Which orbitals give the best lower bound from a few operators: one C–N π bond and two lone pairs of cyanic acid

Cyanic acid (CHNO, SMILES OC#N). Bond lengths in Å: C–N 1.14. We keep 6 electrons in 4 atom-centred combinations of RHF/cc-pVDZ orbitals, and freeze the other 16. They are 1 = sp(O), 2 = sp(N), 3 = p(C), 4 = p(N).

Let a_p and b_p remove an up and a down electron from orbital p, and E_pq = a_p†a_q + b_p†b_q. Then H = Σ h_pq E_pq + ½ Σ (pq|rs) (E_pq E_rs − δ_qr E_ps) is defined by these rounded integrals, with h_pq = h_qp and (pq|rs) = (qp|rs) = (rs|pq). Any others are set to zero. That can drop small repulsion integrals. With that and the rounding, this H is only a model of the active space. Energies are in millihartree.
h11 = −2572, h22 = −2673, h33 = −2099, h44 = −2491, h12 = −10, h13 = −96, h14 = 15, h23 = 1, h24 = −3, h34 = −164
(11|11) = 911, (11|22) = 181, (11|33) = 333, (11|44) = 206, (22|22) = 761, (22|33) = 328, (22|44) = 657, (33|33) = 648, (33|44) = 390, (44|44) = 744
(13|13) = 3, (23|23) = 6, (24|24) = 93, (34|34) = 8
(11|13) = −9, (11|14) = 10, (11|23) = −2, (11|24) = 2, (11|34) = −13, (22|13) = −7, (22|14) = 7, (22|34) = −20, (33|12) = 2, (33|13) = −6, (33|34) = −6, (44|13) = −9, (44|14) = 7, (44|34) = −9
(12|24) = 2, (13|23) = 2, (23|24) = −13

E₀ is the lowest energy of this finite-basis H for 6 electrons with total spin 0. ⟨H⟩ is linear in the moments γ_pq = ⟨E_pq⟩ and Γ(pq|rs) = ⟨E_pq E_rs⟩ − δ_qr γ_ps, the spin-free one- and two-electron reduced density matrices (RDMs). As H is real, we can take the state to be real, with γ_pq = γ_qp and Γ(pq|rs) = Γ(rs|pq) = Γ(qp|sr). Minimizing ⟨H⟩ over all values of the moments that meet a chosen set of necessary conditions is a semidefinite program, and gives a lower bound (the variational 2-RDM method, or bootstrap).

Our operators are the excitations E_pq, the triplet excitations M_pq = √6 b_p†a_q, the singlet pairs S_pq = b_q a_p + b_p a_q, the triplet pairs T_pq = √6 a_q a_p, the hole pairs S† and T†, and c_p = √2 a_p and c†. The square roots only clear fractions. Averaging a state over all directions of its spin leaves γ and Γ unchanged, so we always do so, for trial states too. Then γ and Γ determine the averages of our operators' products. Normal ordering gives
⟨E_pq†E_rs⟩ = δ_pr γ_qs + Γ(qp|rs)
⟨M_pq†M_rs⟩ = 3δ_pr γ_qs − Γ(qp|rs) − 2Γ(qs|rp)
⟨S_pq†S_rs⟩ = Γ(pr|qs) + Γ(ps|qr)
⟨c_p†c_q⟩ = γ_pq
For holes, add 2δ_pq w_rs + 2δ_rs w_pq − δ_ps w_rq − δ_rq w_ps to each Γ(pq|rs), where w = δ − γ.

The N-representability conditions that we impose are:
- Sum rules, two for the number of electrons and one for the total spin: Σ γ_pp = 6, Σ_r Γ(pq|rr) = 5γ_pq and Σ_r Γ(pr|rq) = −γ_pq.
- Box bounds: 0 ≤ γ_pp ≤ 2, 0 ≤ Γ(pp|qq) ≤ 4, and any other γ is within ±1 and Γ within ±2.
- ⟨A†A⟩ ≥ 0 for each single operator A above.
- The square O†O has ⟨O†O⟩ ≥ 0 for every real combination O of the operators in a chosen basis, so that their moment matrix ⟨A†B⟩ is positive semidefinite. It has a block for each type of operator, and the constant 1 counts as type E. Complete blocks give the P (S, T), Q (S†, T†) and G (E, M) conditions. With only two holes, Q alone would already be exact.

This H is small enough to diagonalize, so we do that first. To make a trial state, we take the main kets of the exact lowest state, and optimize and round their amplitudes. This trial state, which we don't normalize, gives an upper bound. In its kets, pq creates the singlet pair a_p†b_q† + a_q†b_p†, and pp creates a_p†b_p†.
ψ = 200|11 22 34⟩ + 155|11 22 44⟩ + 135|11 22 33⟩ − 38|14 22 33⟩ + 33|13 22 44⟩ − 14|11 33 44⟩ + 4|22 33 44⟩
Its energy is U ≈ −9699.835, and its correlation energy, counted from the determinant of its most occupied natural orbitals, is 26. The orbitals hold 1.96, 2.00, 0.98 and 1.06 electrons. By the gap we mean U minus the lower bound, and by a gain or loss a rise or fall of the lower bound. We also solve with complete blocks beforehand, and use that bound and E₀ to judge our progress and decide when to stop.

We start with an empty basis. The bound is then −10547.

A complete block is the same condition in any orbitals, but a few operators are not, and nor are the box bounds. We add up to 20 operators in these orbitals, and then start again in localized orbitals that span the same space. To set that budget, we made a first run in each set of orbitals, not shown here. Each could go past 10 operators while its gap was still large, but had to stop once it had 22 or more. They added 20 and 22 respectively. We took the smallest number, but at least 10. At each step we look for single operators or small groups that would rule out the current minimizer, and shortlist them, mainly by cheap estimates that use ψ. We try each candidate by solving again, and keep the one that raises the bound most per operator. Those that we show or work through are picked afterwards: the winner, and a sample that favours large gains and violations. Choices are made before rounding, and ties or very near ties are broken arbitrarily. Gains, losses and computed bounds follow from the rounded gaps, so a very small gain or loss shows as zero. Moments, matrix entries, weights and other diagnostics are each rounded from unrounded values, so they can disagree in the last digits, or show as zero when small. Numbers are computed in floating point unless they are called proved. Proved bounds are rounded outwards, and the windows between them come from the printed numbers, as do percentages. By the minimizer we mean the optimal moments, taken near their analytic centre if they aren't unique.

The dual solution is a certificate: it writes ⟨H⟩ as the bound plus nonnegative terms, such as weighted squares. A term's slack is its value in ψ, so the slacks add up to the gap and show where the bound, or ψ, falls short. In a tight certificate, an operator's square can therefore have a large weight only if the operator nearly annihilates ψ. A certificate's split into squares isn't unique, so squares that we quote in different places can come from different splits.

Step 1. The gap is 847. We try 22 candidates, and show 10.
Terms with most slack, taking at most one from each block: 252(1 − γ13) has 201; 93(2 + Γ(24|24)) has 183.
(a) The minimizer has γ14 = −1 (−0.19 in ψ; coefficient 30 in ⟨H⟩, counting every term with this moment), γ13 = 1 (0.20 in ψ; coefficient −192 in ⟨H⟩), γ11 = 2, γ33 = 1, γ34 = 1 and γ44 = 1. For O = c3 − c4 − 0.7 c1,
⟨O†O⟩ = γ33 + γ44 + 0.49γ11 − 2γ34 − 1.4γ13 + 1.4γ14 = 1.00 + 1.00 + 0.98 − 2.00 − 1.40 − 1.40 = −1.82, against 0.60 in ψ.
Adding c1, c3 and c4 would constrain γ13, γ34 and γ14, whose box-bound terms have slack 201 + 16 + 13 = 230. They gain 123.
(b) The minimizer has Γ(13|31) = −1. For O = E13 − 0.6,
⟨O†O⟩ = [γ33 + Γ(13|31)] + 0.36 − 1.2γ13 = 0.00 + 0.36 − 1.20 = −0.84, against 0.18 in ψ.
Adding the constant and E13 would constrain γ13, whose box-bound term has slack 201. They gain 218.
(c) The minimizer has Γ(11|23) = 2 (0.00 in ψ; coefficient −4 in ⟨H⟩), γ23 = −0.67 (0.00 in ψ; coefficient 2 in ⟨H⟩), Γ(12|31) = 2 (0.00 in ψ; coefficient 0 in ⟨H⟩), γ22 = 2, Γ(11|22) = 4, Γ(11|33) = 2 and Γ(12|21) = −2. For O = M12 + M13,
⟨O†O⟩ = [3γ22 − 2Γ(11|22) − Γ(12|21)] + [3γ33 − 2Γ(11|33) − Γ(13|31)] + 2[3γ23 − 2Γ(11|23) − Γ(12|31)] = 0.00 + 0.00 − 16.02 = −16.02, against 0.2 in ψ.
Adding M12 and M13 would constrain Γ(11|23), whose box-bound term has slack 7. They gain 3.
Gains from other candidates: M12 and M14 → 8; M12, M14 and M33 → 39; M13 and M23 → 6; M24 and M42 → 178; S22 and S44 → 155; S22† and S44† → 186; c1† and c3† → 235.
We keep c1† and c3†. To see why c1† and c3† go together, note that c1†|14 22 33⟩ = c3†|11 22 34⟩. These kets have amplitudes −38 and 200 in ψ, so they cancel in c1† + 0.19 c3†. Its square averages to 0.00028 in ψ, against 0.040 for c1† alone. The new certificate has c3† in the square of c1† + 0.19 c3†, with weight 691.

Step 2. The gap is 612. We try 22 candidates, and show 11.
Terms with most slack: 93(2 + Γ(24|24)) has 183; 26(2 − Γ(23|24)) has 51; the square of S44† with weight 87 has 50.
(a) The minimizer has Γ(24|24) = −2 (−0.03 in ψ; coefficient 93 in ⟨H⟩), γ22 = 2, γ44 = 1 and Γ(24|42) = −1. For O = E24 + 0.8 E42,
⟨O†O⟩ = [γ44 + Γ(24|42)] + 0.64[γ22 + Γ(24|42)] + 1.6Γ(24|24) = 0.00 + 0.64 − 3.20 = −2.56, against 0.55 in ψ.
Adding E24 and E42 would constrain Γ(24|24), whose box-bound term has slack 183. They gain 179.
(b) The minimizer has Γ(23|24) = 2 (0.04 in ψ; coefficient −26 in ⟨H⟩), γ33 = 1.03, Γ(22|22) = 2, Γ(33|44) = 1.03 and Γ(34|43) = 0.93. For O = S22† − 0.8 S34†,
⟨O†O⟩ = [4 − 4γ22 + 2Γ(22|22)] + 0.64[2 − γ33 − γ44 + Γ(33|44) + Γ(34|43)] − 3.2Γ(23|24) = 0.00 + 1.24 − 6.40 = −5.16, against 0.67 in ψ.
Adding S22† and S34† would constrain Γ(23|24), whose box-bound term has slack 51. They gain 52.
Gains from other candidates: E24 and E32 → 52; M12 and M13 → 3; M12, M13 and M33 → 21; M12 and M14 → 8; M24 and M32 → 52; M24 and M42 → 179; S22 and S44 → 146; S22† and S44† → 186; c4† → 46.
We keep S22† and S44†.

In tables, O combines the new operators, and perhaps some already in the basis, so that its square has a negative average at the minimizer.

Step 3. The gap is 426. We try 22 candidates, and show 7.
Slack in each block or other part of the certificate, leaving out any that rounds to zero: box bounds 331, single operators 70, S† 25.
The off-diagonal moments that lower the minimizer's energy most, relative to ψ, are Γ(23|24) = 2 (0.04 in ψ; coefficient −26 in ⟨H⟩), Γ(11|14) = −2 (−0.18 in ψ; coefficient 20 in ⟨H⟩) and Γ(11|13) = 2 (0.20 in ψ; coefficient −18 in ⟨H⟩).
add | O | ⟨O†O⟩ | in ψ | gain
E13, E14 | E13 + E14 | −1.9 | 0.08 | 25
E23, E42 | E23 − 0.8 E42 | −2.6 | 0.53 | 51
M23, M42 | M23 + 0.8 M42 | −7.7 | 1.6 | 52
M24, M32 | M24 + 0.8 M32 | −7.7 | 1.8 | 52
S33† | S22† + S33† | −8.0 | 0.62 | 28
S34† | S22† − 0.8 S34† | −5.2 | 0.67 | 58
T13, T14 | T13 − T14 | −2.1 | 0.31 | 28
We keep S34†, which puts a singlet pair into p(C) and p(N).

Step 4. The gap is 368. We try 22 candidates, and show 6.
Terms with most slack: the square of S44† + 0.07 S22† + … with weight 86 has 50; the square of S33† with weight 47 has 36.
add | O | ⟨O†O⟩ | in ψ | gain
E13, E14 | E13 + E14 | −1.9 | 0.08 | 25
E13, E43 | E13 − 0.6 E43 | −1.7 | 0.27 | 24
M34, M43 | M34 − M43 | −12 | 4.1 | 16
S14† | S14† + S22† | −7.9 | 0.02 | 8
S33† | S33† + S44† | −8.0 | 2.6 | 63
T13†, T14† | T13† − T14† | −2.0 | 0 | 26
We keep S33†, which puts a singlet pair into p(C). The new certificate has S33† in the square of S33† + 0.16 S34† + 0.03 S44† + …, with weight 64, and its cross terms with S33† supply all of the coefficient 8 of Γ(34|34) in ⟨H⟩.

Step 5. The gap is 305. We try 24 candidates, and show 9.
Off the diagonal, the energy is lowered most by Γ(11|14) = −2 (−0.18 in ψ; coefficient 20 in ⟨H⟩), Γ(11|13) = 2 (0.20 in ψ; coefficient −18 in ⟨H⟩), Γ(13|44) = 2 (0.28 in ψ; coefficient −18 in ⟨H⟩) and γ14 = −1 (−0.19 in ψ; coefficient 30 in ⟨H⟩).
add | O | ⟨O†O⟩ | in ψ | gain
E13, E14 | E13 + E14 | −1.9 | 0.08 | 25
E14, E22 | E14 + 0.4 E22 | −0.89 | 0.40 | 20
M11, M43 | M11 − M43 | −5.3 | 0.93 | 34
M12, M13, M33 | M12 + M13 − 0.8 M33 | −33 | 2.0 | 20
M34, M44 | M34 + 0.6 M44 | −2.1 | 0.06 | 93
S34, S44 | S44 − 0.6 S34 | −1.4 | 0.08 | 81
S12† | S12† + S33† | −8.0 | 0.75 | 10
S23† | S22† + S23† | −4.0 | 0.01 | 2
c4† | c1† − 0.6 c4† | −0.81 | 0.15 | 48
We keep c4†, which puts an electron into p(N). The operator c4† + c3† puts an electron into the bonding combination of p(N) and p(C), φ4 + φ3 (where φ_p is orbital p), which already holds 1.95 electrons. So its square averages to only 0.10 in ψ, against 0.94 for c4† alone. The new certificate has c4† in the square of c4† + 0.97 c3† − 0.21 c1†, with weight 184.

Steps 6 to 15, showing only what we keep:
step | gap | add | O | ⟨O†O⟩ | in ψ | gain
6 | 256.5 | M34, M44 | M34 + 0.6 M44 | −2.1 | 0.06 | 88.2
7 | 168.3 | M22 | M22 + 0.8 M34 | −3.0 | 0.76 | 29.6
8 | 138.7 | S13† | S13† + 0.9 S33† | −7.3 | 0.36 | 27.7
9 | 111.0 | S14† | S14† + S22† | −8.0 | 0.02 | 18.6
10 | 92.4 | c2† | c1† + c2† | −1.3 | 0.04 | 18.0
11 | 74.4 | S23† | S13† + S23† | −8.0 | 0.03 | 16.5
12 | 57.9 | M21, M23, M31 | M23 − 0.9 M21 − 0.8 M31 | −23 | 1.9 | 37.3
13 | 20.56 | S11† | S11† + 0.9 S33† | −6.5 | 0.65 | 9.62
14 | 10.94 | M41 | M21 − 0.8 M41 | −5.7 | 1.8 | 5.16
15 | 5.78 | S24† | S22† + S24† | −1.0 | 0.01 | 4.86

With 20 operators added, the bound is −9700.756 and the gap is 0.921.

The sum-of-squares certificate for the conditions that we chose, rounded to rational numbers and verified in exact arithmetic, proves E₀ ≥ −9700.757. These are some of its main squares:
weight | operator | slack
781 | c1† + 0.16 c3† − 0.04 c4† + … | 0.11
297 | S22† + 0.08 S44† + … | 0.03
98 | M34 + 0.78 M44 + 0.06 M22 + 0.05 M23 + … | 0.004
Since c1† puts an electron into the nearly full sp(O), it nearly annihilates ψ, and its square averages to only 0.040 there.
Note that S22†|11 33 44⟩ = S44†|11 22 33⟩. These kets have amplitudes −14 and 135 in ψ, so they cancel in S22† + 0.1 S44†. Its square averages to 0.000008 in ψ, against 0.0061 for S22† alone.
The operator M34 + M44 puts an electron into the bonding combination of p(C) and p(N), φ3 + φ4, which already holds 1.95 electrons. So its square averages to only 0.10 in ψ, against 1.2 for M34 alone.

With the trial state, we have proved −9700.757 ≤ E₀ ≤ −9699.835, a window of 0.922, or 3.5% of ψ's correlation energy. Our earlier diagonalization gave E₀ ≈ −9699.843, so the lower bound is off by 0.914 and the upper by 0.008.

Now take localized orbitals. In terms of the first set of orbitals χ, they are:
1 = sp(O) ≈ 0.99χ1 + 0.11χ3 − 0.10χ4
2 = sp(N) ≈ χ2
3 = π(C–N) ≈ 0.68χ3 + 0.73χ4
4 = π*(C–N) ≈ −0.14χ1 + 0.72χ3 − 0.68χ4
The integrals are rounded afresh, so E₀ may change a little:
h11 = −2585, h22 = −2673, h33 = −2471, h44 = −2106, h12 = −10, h13 = −28, h14 = −12, h23 = −1, h24 = 5, h34 = 192
(11|11) = 878, (11|22) = 185, (11|33) = 256, (11|44) = 305, (22|22) = 761, (22|33) = 483, (22|44) = 498, (33|33) = 539, (33|44) = 531, (44|44) = 557
(13|13) = 4, (14|14) = 23, (23|23) = 39, (24|24) = 58, (34|34) = 150
(11|13) = 8, (11|14) = −98, (11|24) = −2, (11|34) = 61, (22|13) = −23, (22|14) = 36, (22|34) = −164, (33|12) = 2, (33|13) = −8, (33|14) = 32, (33|34) = −31, (44|12) = 2, (44|13) = −4, (44|14) = 28, (44|34) = −16
(12|23) = −5, (12|24) = 6, (13|34) = 20, (14|24) = 2, (14|34) = −8, (23|24) = −44

As before, we first diagonalize H, solve with complete blocks, and make a trial state:
ψ = 200|11 22 33⟩ − 32|11 22 44⟩ − 8|11 33 44⟩ − 3|13 22 44⟩ + 2|11 22 34⟩ − 2|22 33 44⟩
Its energy is U ≈ −9696.310, and its correlation energy, counted from its first ket, is 26. The orbitals hold 2.00, 2.00, 1.95 and 0.05 electrons.

With the same starting basis, the bound is −12780.

Steps 1 to 4, showing only what we keep:
step | gap | add | O | ⟨O†O⟩ | in ψ | gain
1 | 3084 | M11, M14 | M11 + M14 | −17 | <0.1 | 662
2 | 2422 | S23†, S24† | S23† − S24† | −9.3 | 0 | 402
3 | 2020 | M13 | M11 − M13 | −17 | <0.1 | 319
4 | 1701 | M34 | M13 − M34 | −12 | 0.2 | 583

Step 5. The gap is 1118. We try 24 candidates, and show 7.
Slack by part: box bounds 1094, single operators 8, M 16.
Off the diagonal, the energy is lowered most by Γ(34|34) = −2 (−0.31 in ψ; coefficient 150 in ⟨H⟩), Γ(23|24) = 2 (0.00 in ψ; coefficient −88 in ⟨H⟩), Γ(14|22) = −2 (0.00 in ψ; coefficient 72 in ⟨H⟩) and Γ(14|33) = −2 (0.00 in ψ; coefficient 64 in ⟨H⟩).
add | O | ⟨O†O⟩ | in ψ | gain
M12 | M12 + M14 | −16 | <0.1 | 14
M12, M33 | M12 + M14 − 0.9 M33 | −38 | <0.1 | 128
M33 | M14 − M33 | −12 | <0.1 | 113
M43 | M13 − M14 − M43 | −18 | 5.7 | 317
S33, S44 | S44 + 0.6 S33 | −3.4 | 0.76 | 222
S14† | S14† + S24† | −8.0 | 0 | 7
S22† | S22† + S24† | −4.0 | 0.01 | 2
We keep M43, which moves an electron from π(C–N) to π*(C–N) and flips its spin. Note that M34|11 22 44⟩ = −M43|11 22 33⟩. These kets have amplitudes −32 and 200 in ψ, so they cancel in M34 − 0.16 M43. Its square averages to 0.0013 in ψ, against 0.15 for M34 alone. The new certificate has M43 in the square of M34 + 0.54 M11 − 0.16 M43 − 0.11 M14 + …, with weight 157, and its cross terms with M43 supply all of the coefficient 150 of Γ(34|34) in ⟨H⟩.

Step 6. The gap is 801. We try 24 candidates, and show 10.
Off the diagonal, the energy is lowered most by Γ(23|24) = 2 (0.00 in ψ; coefficient −88 in ⟨H⟩), Γ(14|22) = −2 (0.00 in ψ; coefficient 72 in ⟨H⟩), Γ(33|34) = 2 (0.02 in ψ; coefficient −62 in ⟨H⟩) and Γ(24|24) = −2 (−0.08 in ψ; coefficient 58 in ⟨H⟩).
add | O | ⟨O†O⟩ | in ψ | gain
E24, E32 | E24 − E32 | −4.0 | 0.05 | 176
M12 | M12 + M14 | −16 | <0.1 | 14
M23 | M13 − M23 | −12 | <0.1 | 4
M32 | M11 − 0.9 M32 | −2.2 | 0.12 | 0
M33 | M33 + M34 | −12 | 0.1 | 127
M42 | M11 + 0.6 M42 | −5.1 | 2.1 | 13
M44 | M14 + M44 | −12 | <0.1 | 113
S22, S33, S34 | S34 − 0.7 S22 − 0.7 S33 | −11 | 3.8 | 205
S14† | S14† + S24† | −8.0 | 0 | 7
S22†, S33†, S34† | S22† + S33† − S34† | −24 | 0.1 | 314
We keep M33, which flips the spin in π(C–N). The new certificate has M33 in the square of M33 + 0.29 M11 − 0.12 M14 + 0.06 M34 + …, with weight 76, and its cross terms with M33 supply 35 of the coefficient 40 of Γ(13|34) in ⟨H⟩.

Step 7. The gap is 674. We try 22 candidates, and show 9.
Terms with most slack: 88(2 − Γ(23|24)) has 176; 58(2 + Γ(24|24)) has 111; 51(2 − Γ(13|22)) has 101.
(a) The minimizer has Γ(14|44) = 2 (0.00 in ψ; coefficient 56 in ⟨H⟩), γ44 = 0.05, Γ(11|44) = 0.10, Γ(14|41) = −0.05 and Γ(44|44) = 0.05. For O = M14 + M44,
⟨O†O⟩ = [3γ44 − 2Γ(11|44) − Γ(14|41)] + [3γ44 − 3Γ(44|44)] − 6Γ(14|44) = 0.00 + 0.00 − 12.00 = −12.00, against less than 0.1 in ψ.
Adding M44 would constrain Γ(14|44) and Γ(14|43), whose box-bound terms have slack 34 + 1 = 35. It gains 35.
(b) The minimizer has Γ(23|24) = 2 (0.00 in ψ; coefficient −88 in ⟨H⟩), Γ(22|22) = 2.00, Γ(33|44) = 0.01 and Γ(34|43) = −0.01. For O = S34 − 0.6 S22,
⟨O†O⟩ = [Γ(33|44) + Γ(34|43)] + 0.72Γ(22|22) − 2.4Γ(23|24) = 0.00 + 1.44 − 4.80 = −3.36, against 1.4 in ψ.
Adding S22 and S34 would constrain Γ(23|24), whose box-bound term has slack 176. They gain 161.
(c) The minimizer has γ22 = 2.00, Γ(23|32) = −1.95 and Γ(24|42) = −0.05. For O = E24 − E32,
⟨O†O⟩ = [γ44 + Γ(24|42)] + [γ22 + Γ(23|32)] − 2Γ(23|24) = 0.00 + 0.05 − 4.00 = −3.95, against 0.05 in ψ.
Adding E24 and E32 would constrain Γ(23|24), whose box-bound term has slack 176. They gain 175.
Gains from other candidates: M22 → 35; M24 → 8; M31 → 61; M41 → 49; S12† → 40; S34† → 1.
We keep E24 and E32. Since E32 puts an electron into the nearly full π(C–N), it nearly annihilates ψ, and its square averages to only 0.050 there. The new certificate has E32 in the square of E24 − 0.3 E32, with weight 146, and its cross terms with E32 supply all of the coefficient −88 of Γ(23|24) in ⟨H⟩.

Step 8. The gap is 499. We try 36 candidates.
Slack by part: box bounds 494, single operators 2, E 1, M 2.
Off the diagonal, the energy is lowered most by Γ(14|22) = −2 (0.00 in ψ; coefficient 72 in ⟨H⟩), Γ(24|24) = −2 (−0.08 in ψ; coefficient 58 in ⟨H⟩), Γ(13|22) = 2 (0.01 in ψ; coefficient −46 in ⟨H⟩) and Γ(23|23) = −2 (0.01 in ψ; coefficient 39 in ⟨H⟩).
As a check, we then solve for each operator not yet in block E, with these gains: the constant → 8; E11 → 4; E12 → 24; E13 → 0; E14 → 14; E21 → 46; E22 → 3; E23 → 77; E31 → 7; E33 → 3; E34 → 2; E41 → 7; E42 → 106; E43 → 0; E44 → 2.
And for each not yet in block M: M12 → 15; M21 → 8; M22 → 35; M23 → 3; M24 → 8; M31 → 61; M32 → 0; M41 → 49; M42 → 14; M44 → 35.
And for each not yet in block S†: S11† → 0; S12† → 40; S13† → 4; S14† → 6; S22† → 1; S33† → 0; S34† → 1; S44† → 1.
The best of these is also the best of our candidates. We keep E42, which moves an electron from sp(N) to π*(C–N).

Steps 9 to 17, showing only what we keep:
step | gap | add | O | ⟨O†O⟩ | in ψ | gain
9 | 393 | E23 | E23 + E32 | −3.9 | 0.08 | 76
10 | 317 | E21 | E21 − E32 | −3.9 | 0.06 | 67
11 | 250.1 | M31 | M13 − M31 | −12 | 0.2 | 142.0
12 | 108.1 | M41 | M14 − 0.6 M41 | −5.1 | 2.0 | 45.9
13 | 62.2 | E14 | E14 + E24 | −3.9 | <0.01 | 22.2
14 | 40.0 | M12 | M12 + M14 | −16 | <0.1 | 15.6
15 | 24.35 | M24 | M14 − M24 | −7.8 | 0.01 | 5.56
16 | 18.79 | M21 | M21 + M31 | −5.7 | 0.16 | 5.86
17 | 12.93 | M42 | M24 − 0.2 M42 | −0.12 | 0.15 | 3.30

With 20 operators added, the bound is −9705.94 and the gap is 9.63.

The sum-of-squares certificate for the conditions that we chose, rounded to rational numbers and verified in exact arithmetic, proves E₀ ≥ −9705.95. These are some of its main squares:
weight | operator | slack
137 | M34 + 0.74 M11 − 0.18 M43 + 0.14 M31 + … | 0.5
91 | E24 − 0.49 E32 + 0.26 E21 + 0.1 E42 + … | 1.8
52 | M24 − 0.13 M42 + 0.06 M21 + … | 2.4

With the trial state, we have proved −9705.95 ≤ E₀ ≤ −9696.31, a window of 9.64, or 37% of ψ's correlation energy. Our earlier diagonalization gave E₀ ≈ −9696.34, so the lower bound is off by 9.61 and the upper by 0.03.

Each set of orbitals has its own trial state, and complete blocks would leave them gaps of 0.008 and 0.029. So to compare them, we give how far each gap is above that:
operators added, at most | atom-centred orbitals | localized orbitals
0 | 847 | 3084
4 | 426 | 2020
8 | 256.5 | 674
12 | 92.4 | 317
16 | 57.9 | 40.0
20 | 0.913 | 9.60